Whole electrons as constraints: HMgAlH₂ as the Mg–Al bond stretches, (4e, 7o)

The model geometry is planar C2v, with these bond lengths in Å: Mg–Al 2.74; Mg–H1 1.73; Al–H2, Al–H3 1.61. Angles: Al–Mg–H1 180°, H2–Al–Mg 124°. From there Mg–Al is set to r = 2.74, 5.5, 6.9 and 8.8 Å, the pieces moving rigidly. At each point H is the Coulomb Hamiltonian of 4 electrons in the 7 active orbitals of a ¹A₁ CASSCF/cc-pVDZ solution, with 12 inner orbitals (7 a₁, 2 b₁, 3 b₂) kept full. This finite model is defined by its integrals in double precision, and its lower bounds say nothing about the continuum.

The active orbitals are rotated to diagonalize their Löwdin population on one side of the bond, A (Mg and H1), assigned to A if that exceeds ½, and made natural within each side. At 8.8 Å, A has orbitals 1, 2, 3, 4, 5 and 6 of these (C2v labels), where outer means beyond the valence shells:
1 (a₁): σ(Mg–H1); H1 1s 65%, Mg 3s 30%
2 (a₁): on Mg; Mg 3s 58%, Mg 3p 27%
3 (a₁): σ*(Mg–H1); Mg 3p 66%, H1 1s 19%
4 (b₁): Mg 3pπ
5 (b₂): outer
6 (b₁): outer
7 (a₁): on Al; Al 3p 62%, Al 3s 31%

E(r) is H's lowest singlet eigenvalue, in millihartree (mEh) from −443.272 hartree, and the stretching energy is E(8.8 Å) − E(2.74 Å). Do the density-matrix lower bounds share out fractions of an electron, and what does it buy to forbid that?

Energy bounds are rounded outwards (lower ones down, upper ones up). The gaps and percentages that follow come from the printed numbers.

⟨H⟩ is linear in the one- and two-electron density matrices (the moments), so its minimum under conditions that every state obeys is a lower bound, here certified in interval arithmetic. The minimizing moments are called the optimum. With annihilators a, occupations n = a†a and their total N, ⟨B†B⟩ ≥ 0 for any linear combination B of monomials aa (D), a†a† (Q) or a†a (G). For aaa (T1) or a†aa (T2), the three-electron terms cancel in ⟨B†B + BB†⟩ ≥ 0. The moments are spin-invariant, and obey the sum rules ⟨X(N − 4)⟩ = ⟨XS_z⟩ = 0 for X = 1 or a†a.

A count K, meaning a sum of occupations with integer coefficients, has integer eigenvalues, so ⟨(K − j)(K − j − 1)⟩ ≥ 0 for every whole j. This cut is linear in the moments. It says that if ⟨K⟩ has the fractional part f, then K's variance is at least f(1 − f), where G only asks for 0.

Full CI gives a numerically exact trial state Ψ, and a stretching energy of 72.625 mEh. Each lower bound below is followed by its gap to the trial energy, as a share of that. N_A counts the active electrons on A, and is listed by its mean and variance (rounded and uncertified).
r | E ≤ | N_A in Ψ | E ≥ by DQG | its N_A | E ≥ by DQG+T1+T2 | its N_A
2.74 Å | 0.147 | 2.970, 0.422 | −0.358 (0.70%) | 2.970, 0.422 | 0.144 (0.0041%) | 2.970, 0.422
5.5 Å | 70.525 | 3.001, 0.027 | 69.088 (2.0%) | 3.002, 0.028 | 70.518 (0.0096%) | 3.001, 0.027
6.9 Å | 72.663 | 3.000, 0.002 | 71.338 (1.8%) | 3.001, 0.002 | 72.660 (0.0041%) | 3.000, 0.002
8.8 Å | 72.772 | 3.000, 0.000 | 71.473 (1.8%) | 3.000, 0.001 | 72.769 (0.0041%) | 3.000, 0.000
At 8.8 Å neither optimum clearly breaks the cut for N_A, but other counts can still be too sharp. (A's number of orbitals is 6 at 8.8 Å but 5 at 2.74 Å, which shifts N_A between rows by itself.)

At 8.8 Å, Ψ has the leading weights |2100001⟩ 0.973, |0120001⟩ 0.0086, |1110001⟩ 0.0036, |0210001⟩ 0.0032 (digits are occupations), and the mean occupations 1.95, 1.00, 0.03, 0.01, 0.01, 0.00, 1.00. The DQG optimum has 1.95, 0.99, 0.03, 0.02, 0.01, 0.00, 1.00. A search over coefficients 0 and ±1 now adds, at first one at a time, cuts that are violated by over 0.001 (n with no arrow counts both spins). Each line describes the optimum under the cuts above it, only the first few are shown, and a sum marked ≈ was taken before rounding. From DQG, each line's cut is the best of up to six tried.

From DQG, where E ≥ 71.473:
K = n₁↑ + n₂↑ + n₃↑ + n₅↓ + n₇↑ − n₁↓ − n₂↓ − n₃↓ − n₅↑ has the mean 0.4998 and the variance 0.2456, below 0.4998×0.5002 = 0.2500 (in Ψ, 0.5000 and 0.2503). Imposing ⟨K(K − 1)⟩ ≥ 0 gives E ≥ 71.510, with 2.8% of the gap closed.
K = n₄↑ + n₅↓ + n₆↑ + n₇ has the mean 1.0124 and the variance 0.0103, below 0.0124×0.9876 = 0.0122 (in Ψ, 1.0105 and 0.0105). Imposing ⟨(K − 1)(K − 2)⟩ ≥ 0 gives E ≥ 71.536, with 4.8% of the gap closed so far.
K = n₁↑ + n₅↑ − n₇ has the mean −0.0197 and the variance 0.0177, below 0.9803×0.0197 = 0.0193 (in Ψ, −0.0198 and 0.0196). Imposing ⟨K(K + 1)⟩ ≥ 0 gives E ≥ 71.545, with 5.5% of the gap closed so far.

At 5.5 Å, the orbitals are 1 [σ(Mg–H1), a₁], 2 [on Mg, a₁], 3 [σ*(Mg–H1), a₁], 4 [Mg 3pπ, b₁], 5 [outer, b₂], 6 [outer, b₁] and 7 [on Al, a₁], with the first 6 on A. Ψ has the leading weights |2100001⟩ 0.947, |2200000⟩ 0.013, |2000002⟩ 0.013, |0120001⟩ 0.0086, and the mean occupations 1.95, 1.00, 0.03, 0.01, 0.01, 0.00, 1.00. The DQG optimum has 1.95, 0.99, 0.03, 0.02, 0.01, 0.00, 1.00.

From DQG, where E ≥ 69.088:
K = n₁↑ + n₂↑ + n₃↑ + n₅↓ + n₇↑ − n₁↓ − n₂↓ − n₃↓ − n₅↑ has the mean 0.4989 and the variance 0.2463, below 0.4989×0.5011 = 0.2500 (in Ψ, 0.4995 and 0.2503). Imposing ⟨K(K − 1)⟩ ≥ 0 gives E ≥ 69.132, with 3.1% of the gap closed.

The lower bounds after up to 11 such cuts each, with the share of each gap that the cut for N_A alone closes, and that all of them close (– if the search found none violated by over 0.001 at the start, or there was no gap):
r | DQG and cuts | N_A alone | all cuts | DQG+T1+T2 and cuts | N_A alone | all cuts
2.74 Å | −0.358 (0.70%) | – | – | 0.144 (0.0041%) | – | –
5.5 Å | 69.132 (1.9%) | – | 3.1% | 70.518 (0.0096%) | – | –
6.9 Å | 71.383 (1.8%) | – | 3.4% | 72.660 (0.0041%) | – | –
8.8 Å | 71.545 (1.7%) | – | 5.5% | 72.769 (0.0041%) | – | –

At 8.8 Å, DQG with cuts (2.1 s, the whole search included) is still looser than DQG+T1+T2 without (1.1 s). In this orbital space the stretching energy is at least 71.473 − 0.147 = 71.326 mEh by DQG, and at least 72.769 − 0.147 = 72.622 by DQG+T1+T2.